A ground-state mean from energy bounds: an Ising model with transverse fields on some sites on an open chain of four sites

Each site has a spin ½ with Pauli matrices X, Y, Z, and a string is a product of these. Enclose ⟨O⟩ in any ground state, for
  (a) H = Z₁Z₂ + Z₂Z₃ + Z₃Z₄ − 4X₁ − 4X₃ − X₄
    O = X₁ + X₃ + X₄
  (b) H = −Z₁Z₂ − Z₂Z₃ − Z₃Z₄ − X₂ − X₃
    O = X₂
  (c) H = −4Z₁Z₂ − Z₂Z₃ − 4Z₃Z₄ − 3X₁ − 3X₃
    O = Z₁Z₂ + Z₂Z₃ + Z₃Z₄

Bounds are rounded outwards (lower ones down, upper ones up). Percentages come from the rounded numbers as printed.

(a) For an upper bound, take these blocks side by side (unnormalized, with Z = 1 on ↑):
  3|↑↑⟩ + 4|↓↑⟩ on sites 1 and 2, with ⟨X₁⟩ = 24/25, ⟨Z₂⟩ = 1, ⟨Z₁Z₂⟩ = −7/25
  2|↑↑⟩ + 2|↑↓⟩ + 3|↓↑⟩ + 2|↓↓⟩ on sites 3 and 4, with ⟨X₃⟩ = ⟨X₄⟩ = 20/21, ⟨Z₃⟩ = ⟨Z₃Z₄⟩ = −5/21
A term's mean is the product of its parts' means in the blocks. This gives ⟨H⟩ = −7/25 − 5/21 − 5/21 − 4·(24/25) − 4·(20/21) − 20/21 = −4913/525 ≤ −9.3580.

If K = H + λO has ⟨K⟩ ≥ L in every state, then in a ground state λ⟨O⟩ is at least L minus the trial energy.

For λ = 1, K = Z₁Z₂ + Z₂Z₃ + Z₃Z₄ − 3X₁ − 3X₃. On any set of mutually anticommuting strings P, Σ⟨P⟩² ≤ 1, because the operator Σ⟨P⟩P has the mean Σ⟨P⟩² and squares to that same number. These inequalities can be added with weights. The weighted sets
  5 × {Z₁Z₂, X₁}
  3 × {Z₂Z₃, X₃}
  3 × {Z₃Z₄, X₃}
add up to 5⟨Z₁Z₂⟩² + 3⟨Z₂Z₃⟩² + 3⟨Z₃Z₄⟩² + 5⟨X₁⟩² + 6⟨X₃⟩² ≤ 11. By Cauchy–Schwarz, with each squared coupling divided by its coefficient in that sum,
  ⟨K⟩² ≤ 11·(1/5 + 1/3 + 1/3 + 9/5 + 9/6) = 275/6,
so ⟨O⟩ ≥ (−√(275/6) + 9.358) ≥ 2.587.

For λ = −3, K = Z₁Z₂ + Z₂Z₃ + Z₃Z₄ − 7X₁ − 7X₃ − 4X₄. The weighted sets
  5 × {Z₁Z₂, X₁}
  4 × {Z₂Z₃, X₃}
  1 × {Z₃Z₄, X₃}
  3 × {Z₃Z₄, X₄}
add up to 5⟨Z₁Z₂⟩² + 4⟨Z₂Z₃⟩² + 4⟨Z₃Z₄⟩² + 5⟨X₁⟩² + 5⟨X₃⟩² + 3⟨X₄⟩² ≤ 13. By Cauchy–Schwarz,
  ⟨K⟩² ≤ 13·(1/5 + 1/4 + 1/4 + 49/5 + 49/5 + 16/3) = 9997/30,
so ⟨O⟩ ≤ (√(9997/30) − 9.358)/3 ≤ 2.966.

Hence 2.587 ≤ ⟨O⟩ ≤ 2.966, which is 6.3% of [−3, 3]. Numerically (uncertified) ⟨O⟩ ≈ 2.868.

(b) For an upper bound, take these blocks side by side:
  |↓↑⟩ + 4|↓↓⟩ on sites 1 and 2, with ⟨X₂⟩ = 8/17, ⟨Z₂⟩ = −15/17, ⟨Z₁Z₂⟩ = 15/17
  |↑↓⟩ + 4|↓↓⟩ on sites 3 and 4, with ⟨X₃⟩ = 8/17, ⟨Z₃⟩ = −15/17, ⟨Z₃Z₄⟩ = 15/17
This gives ⟨H⟩ = −15/17 − (−15/17)·(−15/17) − 15/17 − 8/17 − 8/17 = −1007/289 ≤ −3.4844.

For λ = 1/2, K = −Z₁Z₂ − Z₂Z₃ − Z₃Z₄ − (1/2)X₂ − X₃. The weighted sets
  1 × {Z₁Z₂, X₂}
  1 × {Z₂Z₃, X₃}
  1 × {Z₃Z₄, X₃}
add up to ⟨Z₁Z₂⟩² + ⟨Z₂Z₃⟩² + ⟨Z₃Z₄⟩² + ⟨X₂⟩² + 2⟨X₃⟩² ≤ 3. By Cauchy–Schwarz,
  ⟨K⟩² ≤ 3·(1 + 1 + 1 + (1/4)/1 + 1/2) = 45/4,
so ⟨O⟩ ≥ (−√(45/4) + 3.4844)/(1/2) ≥ 0.260.

For λ = −1, K = −Z₁Z₂ − Z₂Z₃ − Z₃Z₄ − 2X₂ − X₃. The weighted sets
  1 × {Z₁Z₂, X₂}
  1 × {Z₂Z₃, X₂}
  1 × {Z₃Z₄, X₃}
add up to ⟨Z₁Z₂⟩² + ⟨Z₂Z₃⟩² + ⟨Z₃Z₄⟩² + 2⟨X₂⟩² + ⟨X₃⟩² ≤ 3. By Cauchy–Schwarz,
  ⟨K⟩² ≤ 3·(1 + 1 + 1 + 4/2 + 1) = 18,
so ⟨O⟩ ≤ (√18 − 3.4844) ≤ 0.759.

Hence 0.260 ≤ ⟨O⟩ ≤ 0.759, which is 25% of [−1, 1]. Numerically ⟨O⟩ ≈ 0.483.

(c) For an upper bound, take these blocks side by side:
  3|↑↑⟩ + |↓↑⟩ on sites 1 and 2, with ⟨X₁⟩ = 3/5, ⟨Z₂⟩ = 1, ⟨Z₁Z₂⟩ = 4/5
  4|↑↑⟩ + |↓↑⟩ on sites 3 and 4, with ⟨X₃⟩ = 8/17, ⟨Z₃⟩ = ⟨Z₃Z₄⟩ = 15/17
This gives ⟨H⟩ = −4·(4/5) − 15/17 − 4·(15/17) − 3·(3/5) − 3·(8/17) = −184/17 ≤ −10.8235.

For λ = 1/2, K = −(7/2)Z₁Z₂ − (1/2)Z₂Z₃ − (7/2)Z₃Z₄ − 3X₁ − 3X₃. The weighted sets
  7 × {Z₁Z₂, X₁}
  1 × {Z₂Z₃, X₃}
  7 × {Z₃Z₄, X₃}
add up to 7⟨Z₁Z₂⟩² + ⟨Z₂Z₃⟩² + 7⟨Z₃Z₄⟩² + 7⟨X₁⟩² + 8⟨X₃⟩² ≤ 15. By Cauchy–Schwarz,
  ⟨K⟩² ≤ 15·((49/4)/7 + (1/4)/1 + (49/4)/7 + 9/7 + 9/8) = 5175/56,
so ⟨O⟩ ≥ (−√(5175/56) + 10.8235)/(1/2) ≥ 2.420.

For λ = −1/2, K = −(9/2)Z₁Z₂ − (3/2)Z₂Z₃ − (9/2)Z₃Z₄ − 3X₁ − 3X₃. The weighted sets
  3 × {Z₁Z₂, X₁}
  1 × {Z₂Z₃, X₃}
  3 × {Z₃Z₄, X₃}
add up to 3⟨Z₁Z₂⟩² + ⟨Z₂Z₃⟩² + 3⟨Z₃Z₄⟩² + 3⟨X₁⟩² + 4⟨X₃⟩² ≤ 7. By Cauchy–Schwarz,
  ⟨K⟩² ≤ 7·((81/4)/3 + (9/4)/1 + (81/4)/3 + 9/3 + 9/4) = 147,
so ⟨O⟩ ≤ (√147 − 10.8235)/(1/2) ≤ 2.602.

Hence 2.420 ≤ ⟨O⟩ ≤ 2.602, which is 3.0% of [−3, 3]. Numerically ⟨O⟩ ≈ 2.515.